Local energies of the spin-1 compass trimerized chain with rhombic anisotropy

Each cell n ∈ ℤ has spins aₙ, bₙ and cₙ of length 1 (ħ = 1), and

H = Σₙ [aˣₙbˣₙ + bˣₙcˣₙ − 2 cᶻₙaᶻₙ₊₁ − 0.5 [(aˣₙ)² − (aʸₙ)² + (bˣₙ)² − (bʸₙ)² + (cˣₙ)² − (cʸₙ)²]].

Bound the ground-state energy per cell, e, by Barta's inequality with Jastrow functions.

Bounds are rounded outwards (lower ones down, upper ones and ⟨H⟩ up), but a fraction's decimal after ≈ is rounded to the nearest. Gaps come from the printed bounds.

Turning every bₙ by π about z leaves no positive off-diagonal element. The ground state is then nonnegative, so for any ψ > 0, e is an average of the local energy Hψ/ψ per cell over configurations, and at least its minimum. For spins of length s and z component m, put ψ = φ Π √binomial(2s, s + m). A step from m to m ± 1 then contributes s ∓ m in place of a square root. A pattern lists the sites in the order a₁, b₁, c₁, a₂, … and repeats. In patterns, +, 0 and − are m = 1, 0 and −1.

For φ = 1 the local energy is −5.5 on +++, −3 on ++0, −1.5 on ++− and −5 on +0+, and a search of all patterns finds nothing lower than −5.5.

For φ = Πₙ u^((aᶻₙ)² + (cᶻₙ)²) v^((bᶻₙ)²), lowering aᶻₙ and lowering bᶻₙ multiplies φ by u^(−2aᶻₙ + 1) v^(−2bᶻₙ + 1); lowering aᶻₙ and raising bᶻₙ, by u^(−2aᶻₙ + 1) v^(2bᶻₙ + 1); lowering bᶻₙ and lowering cᶻₙ, by u^(−2cᶻₙ + 1) v^(−2bᶻₙ + 1); lowering bᶻₙ and raising cᶻₙ, by u^(2cᶻₙ + 1) v^(−2bᶻₙ + 1); lowering aᶻₙ twice, by 1; lowering bᶻₙ twice, by 1; lowering cᶻₙ twice, by 1 (with the values before the move).

pattern | local energy | at u = 7/4, v = 5/4
+++ | −3.5 − 2u⁻¹v⁻¹ | −4.4143
++0 | −1 − u⁻¹v⁻¹ − uv⁻¹ | −2.8571
++− | 0.5 − 2u⁻¹v⁻¹ | −0.4143
+0+ | −3 − 2u⁻¹v | −4.4286
000 | −2uv | −4.3750

Each piece of the local energy depends on at most two consecutive spins, so a configuration is a path through overlapping words, and the lowest is a cycle. The table shows a few, including the lowest from a search of them all, the pattern +0+, so e ≥ −31/7 ≈ −4.4286.

For φ = Πₙ u^((aᶻₙ)² + (cᶻₙ)²) v^((bᶻₙ)²) w^(cᶻₙaᶻₙ₊₁), lowering aᶻₙ and lowering bᶻₙ multiplies φ by u^(−2aᶻₙ + 1) v^(−2bᶻₙ + 1) w^(−cᶻₙ₋₁); lowering aᶻₙ and raising bᶻₙ, by u^(−2aᶻₙ + 1) v^(2bᶻₙ + 1) w^(−cᶻₙ₋₁); lowering bᶻₙ and lowering cᶻₙ, by u^(−2cᶻₙ + 1) v^(−2bᶻₙ + 1) w^(−aᶻₙ₊₁); lowering bᶻₙ and raising cᶻₙ, by u^(2cᶻₙ + 1) v^(−2bᶻₙ + 1) w^(aᶻₙ₊₁); lowering aᶻₙ twice, by w^(−2cᶻₙ₋₁); lowering bᶻₙ twice, by 1; lowering cᶻₙ twice, by w^(−2aᶻₙ₊₁).

pattern | local energy | at u = 3/2, v = 7/6, w = 5/3
+++ | −2.5 − 2u⁻¹v⁻¹w⁻¹ − w⁻² | −3.5457
++0 | −1 − u⁻¹v⁻¹ − 0.5(uv⁻¹w⁻¹ + uv⁻¹w) | −3.0286
++− | 1.5 − 2u⁻¹v⁻¹w − w² | −3.1825
+0+ | −2 − 2u⁻¹vw⁻¹ − w⁻² | −3.2933
+0− | 2 − 2u⁻¹vw − w² | −3.3704
000 | −2uv | −3.5000

With words of three spins, the search finds no cycle below the pattern +++, so e ≥ −1241/350 ≈ −3.5457.

A matrix-product state of bond dimension 16 gives e ≤ −3.40271. Each row below optimizes one factor for every product of z components of its type and of even degree. Distances count places in the order above. The factors printed above were simplified, so a row of the same type can do better. A gap is the distance to −3.40271 as a fraction of |e| ≈ 3.40271.

products | factors | e ≥ | gap | some lowest patterns | ⟨H⟩ in ψ | time
one site | 3 | −4.408 | 30% | +++, +0+, 000 | −2.734 | 0.01 s
pairs, distance ≤ 1 | 6 | −3.493 | 2.7% | +++, +−+, 000 | −3.313 | 0.04 s
pairs, distance ≤ 2 | 9 | −3.493 | 2.7% | +++, +−+, 000 | −3.313 | 0.03 s
pairs, distance ≤ 3 | 12 | −3.493 | 2.7% | +++, +−+, 000 | −3.313 | 0.2 s
degree ≤ 4, distance ≤ 1 | 9 | −3.427 | 0.71% | +++, +00, +−+ | −3.323 | 0.04 s
degree ≤ 4, distance ≤ 2 | 24 | −3.4106 | 0.23% | +++, +00, +−+ | −3.324 | 0.2 s

So local energies and that state give −3.4106 ≤ e ≤ −3.40271. The lower bound comes from the optimized factors of the row “degree ≤ 4, distance ≤ 2”, by a separate certificate that is not printed. For comparison, locally translation-invariant density matrices on five spins give e ≥ −3.40286 (0.3 s), a gap of 0.00015, which is 53 times narrower than the 0.00789 of local energies. Altogether, with those density matrices, −3.40286 ≤ e ≤ −3.40271.